Sums of squares for the bond-alternating XXZ chain

Each cell n ∈ ℤ has two spins ½, with Pauli matrices (Xₙ, Yₙ, Zₙ) and (X′ₙ, Y′ₙ, Z′ₙ), and

H = Σₙ [XₙX′ₙ + YₙY′ₙ + ZₙZ′ₙ + 0.5 (X′ₙXₙ₊₁ + Y′ₙYₙ₊₁) + Z′ₙZₙ₊₁].

Bound the ground-state energy per cell, e, by writing H as a constant plus squares.

Bounds are rounded outwards (lower ones down, upper ones up). Gaps come from the printed numbers.

Term by term, e ≥ −5. Anticommuting terms do better: (Z₁Z′₁ + 0.5X′₁X₂)² = 1.25, (Y₁Y′₁ + Z′₁Z₂)² = 2 and (X₁X′₁ + 0.5Y′₁Y₂)² = 1.25, so e ≥ −√1.25 − √2 − √1.25 ≥ −3.651.

A square A†A has a nonnegative mean, and a Pauli string's lies in [−1, 1]. Write ≃ for equality once summed over translates.
A = 4 + 3Z₁Z′₁ + X′₁X₂ + Y′₁Y₂ has A†A = 27 + 24Z₁Z′₁ + 8X′₁X₂ + 8Y′₁Y₂ − 2Z′₁Z₂.
B = 11 + 7X₁X′₁ + 2Y₁Y′₁ + 2Y′₁Y₂ + 5Z′₁Z₂ has B†B = 203 + 154X₁X′₁ + 44Y₁Y′₁ − 28Z₁Z′₁ − 20X′₁X₂ + 44Y′₁Y₂ + 110Z′₁Z₂ + 8Y₁Y₂.
C = 11 + 9Y₁Y′₁ + 3X′₁X₂ − Y′₁Y₂ + 5Z′₁Z₂ has C†C = 237 + 198Y₁Y′₁ + 76X′₁X₂ − 52Y′₁Y₂ + 116Z′₁Z₂ − 18Y₁Y₂.
The summand of H is then ≃ 0.0479 A†A + 0.00649 B†B + 0.00325 C†C − 3.38102 + 0.00054 X₁X′₁ + 0.07094 Y₁Y′₁ + 0.03212 Z₁Z′₁ − 0.0004 X′₁X₂ + 0.00024 Y′₁Y₂ + 0.0049 Z′₁Z₂ + 0.00658 Y₁Y₂, so e ≥ −3.49674, after subtracting the sizes of the leftover strings.

Matrix-product states of bond dimension χ give e ≤ −3.12499 (χ = 2), −3.219 (χ = 4) and −3.220 (χ = 8 to 32). From its unrounded means, the best has ⟨A†A⟩ = 1.886, ⟨B†B⟩ = 16.2 and ⟨C†C⟩ = 18.6. With their weights these contribute 0.090 + 0.105 + 0.060 = 0.255 to its excess of about 0.277 over −3.49674, and the leftover strings the rest. The best product state found has −2.000, which puts the correlation energy at about 1.220. Gaps to −3.220 below are fractions of that.

A semidefinite program finds the best squares built from all strings, of limited length, in a window of sites (ordered 1, 1′, 2, …), with leftover terms of H bounded by their size:

most factors | most sites spanned | window | strings | e ≥ | gap | time
1 | 1 | 4 | 13 | −5 | 146% | 0.01 s
1 | 1 | 12 | 37 | −5 | 146% | 0.01 s
2 | 2 | 4 | 40 | −3.450 | 19% | 0.01 s
2 | 2 | 10 | 112 | −3.246 | 2.1% | 0.05 s
2 | 3 | 6 | 100 | −3.288 | 5.6% | 0.04 s
3 | 3 | 4 | 112 | −3.450 | 19% | 0.03 s
3 | 3 | 6 | 208 | −3.281 | 5.0% | 0.1 s
2 | 3 | 10 | 184 | −3.244 | 2.0% | 0.4 s
3 | 3 | 8 | 304 | −3.241 | 1.7% | 2 s
3 | 4 | 6 | 397 | −3.281 | 5.0% | 0.8 s
4 | 4 | 6 | 640 | −3.281 | 5.0% | 3 s

So −3.241 ≤ e ≤ −3.220. The lower bound comes from the row (3, 3, 8), by a separate certificate that is not printed. The row (2, 2, 10) falls from −3.246 to −3.290 when the squares may not use Z′ₙ anywhere, −3.290 without Zₙ, −3.265 without Y′ₙ, −3.265 without Xₙ, −3.265 without Yₙ, −3.265 without X′ₙ, −3.260 without XₙY′ₙ and −3.260 without YₙX′ₙ. Other strings, which it uses no more than these, were not tested.

uncertified mean | best row's optimum | trial state
XₙX′ₙ | −0.867 | −0.894
YₙY′ₙ | −0.867 | −0.894
ZₙZ′ₙ | −0.928 | −0.944
X′ₙXₙ₊₁ | −0.228 | −0.191
Y′ₙYₙ₊₁ | −0.228 | −0.191
Z′ₙZₙ₊₁ | −0.351 | −0.297
YₙYₙ₊₁ | 0.143 | 0.131